The third electron miniband of a GaAs/AlGaAs superlattice with eight layers in 32.5 nm

At zero in-plane momentum, an electron's envelope u(z) has H = −(d/dz) p (d/dz) + V, with p = (38.1/m) meV nm² for a relative mass m. These model layers repeat without end:

layer | material | d (nm) | V (meV) | m
1 | Al0.2Ga0.8As | 3.5 | 165 | 0.084
2 | GaAs | 6 | 0 | 0.067
3 | Al0.4Ga0.6As | 1 | 330 | 0.1
4 | GaAs | 6 | 0 | 0.067
5 | Al0.3Ga0.7As | 2 | 250 | 0.092
6 | GaAs | 5 | 0 | 0.067
7 | Al0.3Ga0.7As | 3 | 250 | 0.092
8 | GaAs | 6 | 0 | 0.067

Enclose miniband 3 for all Bloch vectors, in meV.

All bounds are rounded outwards (lower ones down, upper ones up). Widths, gaps and percentages come from the printed bounds.

A free (Neumann) cut lets u jump, so it can only lower the levels. A hard (Dirichlet) one forces u = 0, and can only raise them. Neither leaves any dependence on the Bloch vector. Cutting all eight interfaces leaves boxes with levels V + p(jπ/d)², from j = 0 if free and j = 1 if hard. Here p ≈ 453.57, 568.7, 381.0, 568.7, 414.1, 568.7, 414.1, 568.7 and pπ²/d² ≈ 365.4, 155.9, 3760, 155.9, 1022, 224.5, 454.1, 155.9. Rounded outwards, the free levels start 0, 0, 0, 0 and the hard ones 156, 156, 156, 225.

Cutting through the middles of layers 1, 3, 5 and 7 leaves four wells.

between layers | lowest free levels ≥ | lowest hard levels ≤
1 and 3 | 39.9, 174.4 | 81.3, 326.7
3 and 5 | 40.5, 193.5 | 91.7, 371.2
5 and 7 | 58.7 | 98.0
7 and 1 | 47.3, 178.1 | 68.4, 275.8

Sorted, these put miniband 3 in [47.3, 91.7] and miniband 4 above 58.7, which doesn't separate them.

Each level is certified by a count. A layer's solution with end values u and w gives ⟨H − E⟩ = a(u² + w²) − 2buw, where q = √(|E − V|/p), a = pq cot qd and b = pq/sin qd (hyperbolic if E < V). Adding these forms gives an exact Schur complement, a cyclic matrix in which neighbouring interfaces couple by −b (the last by +b if u is antiperiodic). So the levels below E number Σ ⌊qd/π⌋, over layers with E > V, plus that matrix's negative pivots (Wittrick–Williams).

By Floquet theory the bottom of miniband 3 is the third periodic level. At E = 66.6, with p and q unrounded in the later columns:

layer | E − V | q | qd | a | b
1 | −98.4 | 0.4658 | 1.630 | 228.12 | 86.07
2 | 66.6 | 0.3422 | 2.053 | −101.95 | 219.70
3 | −263.4 | 0.8315 | 0.831 | 465.00 | 340.40
4 | 66.6 | 0.3422 | 2.053 | −101.95 | 219.70
5 | −183.4 | 0.6655 | 1.331 | 316.96 | 156.57
6 | 66.6 | 0.3422 | 1.711 | −27.49 | 196.54
7 | −183.4 | 0.6655 | 1.996 | 285.95 | 76.27
8 | 66.6 | 0.3422 | 2.053 | −101.95 | 219.70

From the interface before layer 1, the diagonal is 126.17, 126.17, 363.05, 363.05, 215.01, 289.47, 258.46, 184.00 and the corner entry −219.70. These rounded entries have pivots 126, 67.5, −353, 692, 145, 121, −61.6, 17.9, of the same signs as the exact ones, so the count is 0 + 2 = 2 and the bottom is above 66.6.

The top of miniband 3 is the third antiperiodic level. At E = 71.4:

layer | E − V | q | qd | a | b
1 | −93.6 | 0.4543 | 1.590 | 223.927 | 87.687
2 | 71.4 | 0.3543 | 2.126 | −125.004 | 237.125
3 | −258.6 | 0.8239 | 0.824 | 463.536 | 341.085
4 | 71.4 | 0.3543 | 2.126 | −125.004 | 237.125
5 | −178.6 | 0.6567 | 1.313 | 314.358 | 157.662
6 | 71.4 | 0.3543 | 1.772 | −41.039 | 205.636
7 | −178.6 | 0.6567 | 1.970 | 282.748 | 77.349
8 | 71.4 | 0.3543 | 2.126 | −125.004 | 237.125

From the interface before layer 1, the diagonal is 98.923, 98.923, 338.532, 338.532, 189.354, 273.319, 241.709, 157.744 and the corner entry 237.125. These rounded entries have pivots 98.9, 21.2, −2314, 389, 44.7, −282, 391, −0.72, of the same signs as the exact ones, so the count is 0 + 3 = 3 and the top is below 71.4.

Bisecting on the same count gives the levels for each choice of cut:

cut at | bottom ≥ | top ≤ | excess over the last row's width | time
every interface | 0 | 156 | 3198% | –
every barrier | 47.3 | 91.7 | 839% | 0.6 s
middle of layer 1 only | 64.47 | 71.64 | 52% | 0.1 s on average
middle of layer 2 only | 62.5 | 82.1 | 314% | –
middle of layer 3 only | 57.9 | 75.1 | 264% | –
middle of layer 4 only | 57.0 | 76.1 | 304% | –
middle of layer 5 only | 64.9 | 83.0 | 283% | –
middle of layer 6 only | 65.6 | 75.9 | 118% | –
middle of layer 7 only | 65.28 | 71.42 | 30% | –
middle of layer 8 only | 58.4 | 84.8 | 458% | –
no cut | 66.67 | 71.40 | – | 0.1 s

The free cut in layer 3 loses about 8.8 at the bottom. Adding γu² just after it and subtracting γu² just before it changes nothing in the uncut crystal, but makes the bound 65.30 at γ = −500, 66.67 at γ = −1000 and 66.18 at γ = −2000 meV nm. These γ are chosen from the uncut crystal's edge state, as about half, once and twice its p(du/dz)/u ≈ −1010 there.

With no cut, the bottom is also at most 66.68 and the top at least 71.39, so the width lies in [4.71, 4.73]. Miniband 2 ends in [56.92, 56.93], so the gap below lies in [9.74, 9.76]. Miniband 4 starts in [84.81, 84.82], so the gap above lies in [13.41, 13.43].